Proving the ground-state spin of a tetrahedron of two-orbital ions with six electrons as the crystal field varies

The cluster has eight orbitals and six electrons, with model parameters in eV:
- ions A, B, C and D: orbitals a and b at ε = 0; U = 2.5, J = 0.5
Each atom has Σ εᵢnᵢ + U Σ nᵢ↑nᵢ↓, plus Kanamori's (U − 5J/2)nᵢnⱼ − 2J Sᵢ·Sⱼ + J(c†ᵢ↑c†ᵢ↓cⱼ↓cⱼ↑ + h.c.) for each pair of its orbitals. The hopping −t Σσ (c†ᵢσ cⱼσ + h.c.) has t = 1 for A(a)–B(a), B(a)–C(a), C(a)–D(a), A(a)–D(a), A(a)–C(a) and B(a)–D(a); t = 0.25 for A(b)–B(b), B(b)–C(b), C(b)–D(b), A(b)–D(b), A(b)–C(b) and B(b)–D(b).

Let H(λ) be this Hamiltonian with λ eV added to the levels of A(a), B(a), C(a) and D(a). E(S) is the finite model's lowest energy with six electrons and total spin S. Which spin is lowest at each point of 2 ≤ λ ≤ 4?

Lower bounds are rounded down, intervals where the spin is proved are rounded inwards, and those that contain a crossing outwards. Percentages come from the printed intervals.

Values on a grid prove nothing in between, but each E is a minimum of functions linear in λ, and so is concave. It therefore lies above the chord through any two lower bounds, between their points, and below the straight line ⟨H(λ)⟩ of any one trial state, whose slope is that state's occupation of the raised orbitals. The lower bounds below come from verified Cholesky factorizations (the numbers of multiplets are 1176 for S = 0 and 420 for S = 2; 7.6 s in all), and the lines from the lowest state at each point, rounded upwards.

λ | E(0) ≥ | line above E(0) | E(2) ≥ | line above E(2) | other spins ≥
2 | 0.6121 | −3.3879 + 2.0001λ | 0.9392 | −3.0607 + 2.0001λ | 0.7017
3 | 2.6115 | −3.3825 + 1.9981λ | 2.9392 | −3.0607 + 2.0001λ | 2.7011
3.4 | 3.4100 | −3.3658 + 1.993λ | 3.4251 | −0.0015 + 1.0079λ | 3.4996
3.42 | 3.4498 | −3.3637 + 1.9924λ | 3.4453 | −0.0011 + 1.0078λ | 3.5394
4 | 4.4121 | 3.6405 + 0.193λ | 4.0291 | 0.0069 + 1.0056λ | 4.3250

The lines above E(2) from λ = 3.42 and 4 meet at λ ≈ 3.63636, at a height of 3.6636. The nearest rival chord, under E(0), is at 3.8088 there and clears both ends too, so S = 2 on that whole interval. Between λ = 3.4 and 3.42, the chord under E(2) minus the line −3.3658 + 1.993λ above E(0) goes from 0.0147 to −0.00496, which gives S = 0 from 3.4 up to 3.4149. Between λ = 3.42 and 3.4, the chord under E(0) minus the line −0.0011 + 1.0078λ above E(2) goes from 0.004224 to −0.01542, which gives S = 2 from 3.42 down to 3.416. The points were chosen one at a time, each near the middle of a long stretch that was still open. Using every interval's chords and the lines from its two ends, they decide this much:

point added | proved | share of the range left open
2 and 4 | S = 0 on (2, 2.47); S = 2 on (3.64, 4) | 59%
3 | S = 0 on (2, 3.23); S = 2 on (3.53, 4) | 15%
3.4 | S = 0 on (2, 3.4149); S = 2 on (3.4232, 4) | 0.42%
3.42 | S = 0 on (2, 3.4149); S = 2 on (3.4157, 4) | 0.040%

The singlet and the quintet cross somewhere in 3.4149 ≤ λ ≤ 3.4157. At λ = 3.42 their lines' slopes are 1.9924 and 1.0078, so raising λ favours the quintet.